Barta's bound for the Heisenberg model on an octahedron with a site inserted in each edge

For 18 spins 1/2, H = Σ Sᵢ·Sⱼ over 24 bonds: 1–7, 1–8, 1–9, 1–10, 2–7, 2–11, 2–12, 2–13, 3–8, 3–11, 3–14, 3–15, 4–9, 4–14, 4–16, 4–17, 5–10, 5–12, 5–16, 5–18, 6–13, 6–15, 6–17, 6–18. Bound the lowest energy E with total Sᶻ = 3, and the step from E to the lowest energy with Sᶻ = 4.

Bounds are rounded outwards (lower ones down, upper ones up) unless marked “about”. Errors and the step's range come from the printed bounds.

Rotating the sublattice {1…6} by π about z (Marshall) makes every exchange element −1/2, so E ≥ min Hψ/ψ for any ψ > 0 on the 18,564 configurations with 6 spins down. By Lieb–Mattis the ground state has spin (12 − 6)/2 = 3, so E is its energy. If a counts antiparallel bonds, ψ = 1 has Hψ/ψ = 6 − a. As a is at most 24 and averages 24×2×6×12/(18×17) = 192/17, −18 ≤ E ≤ −5.294.

Take ψ = tᵃ with t = 1.38. Exchanging an antiparallel bond's spins adds −½t^(the change in a) to the diagonal energy. The worst configuration at each a:
a | configurations | down spins of the worst | Hψ/ψ
24 | 1 | {1…6} | −6 − ½(24t⁻⁴) ≥ −9.309
20 | 24 | {1,3…7} | −4 − ½(t⁴ + 6t⁻² + 13t⁻⁴) ≥ −9.181
18 | 128 | {2,4…8} | −3 − ½(2t² + 2 + 6t⁻² + 8t⁻⁴) ≥ −8.583
16 | 627 | {1,3,5,6,9,11} | −2 − ½(2t⁴ + 2 + 8t⁻² + 4t⁻⁴) ≥ −9.279
14 | 2736 | {2,4,6,9,10,11} | −1 − ½(t⁴ + 2t² + 5 + 4t⁻² + 2t⁻⁴) ≥ −8.544
12 | 6814 | {1,2,4,10,13,14} | −½(3t⁴ + 5 + 4t⁻²) ≥ −8.991
10 | 5736 | {2,4,9,10,11,13} | 1 − ½(2t⁴ + 4t² + 4) ≥ −8.436
8 | 2202 | {2,4,9,12,13,14} | 2 − ½(4t⁴ + 4t²) ≥ −9.063
6 | 296 | {1,2,7,9,10,11} | 3 − ½(4t⁴ + 2t²) ≥ −6.158
So E ≥ −9.309. Raising t worsens the row a = 16, and lowering it a = 24. Numerically, those values of a hold 14% and 32% of the true state's weight.

For comparison, H is the sum of the stars of 4 bonds around {1…6}, with the minima −(4 + 2)/4, so E ≥ −6×1.5 = −9.

The eigenvector certifies −8.59777 ≤ E ≤ −8.59776. Barta's and Rayleigh's bounds, each optimized, with parameters counted after symmetry and errors relative to that upper end:
  tᵃ (1 parameter): −9.291 (8.1%) and −8.172 (5.0%)
  a factor per bond and site (2 parameters): −9.003 (4.7%) and −8.177 (4.9%)
  + pairs at distance 2 (5 parameters): −8.964 (4.3%) and −8.358 (2.8%)
  + all pairs (8 parameters): −8.904 (3.6%) and −8.381 (2.5%)
Rayleigh's best t is about 1.592, and at its unrounded value Barta's bound is about −15.9.

With 5 spins down, such functions give [−7.569, −6.896]. So by them alone the step lies between −7.569 + 8.381 = 0.812 and −6.896 + 8.904 = 2.008. That sector's eigenvector certifies [−6.97286, −6.97285], and the two eigenvectors narrow the difference to [1.6249, 1.62492].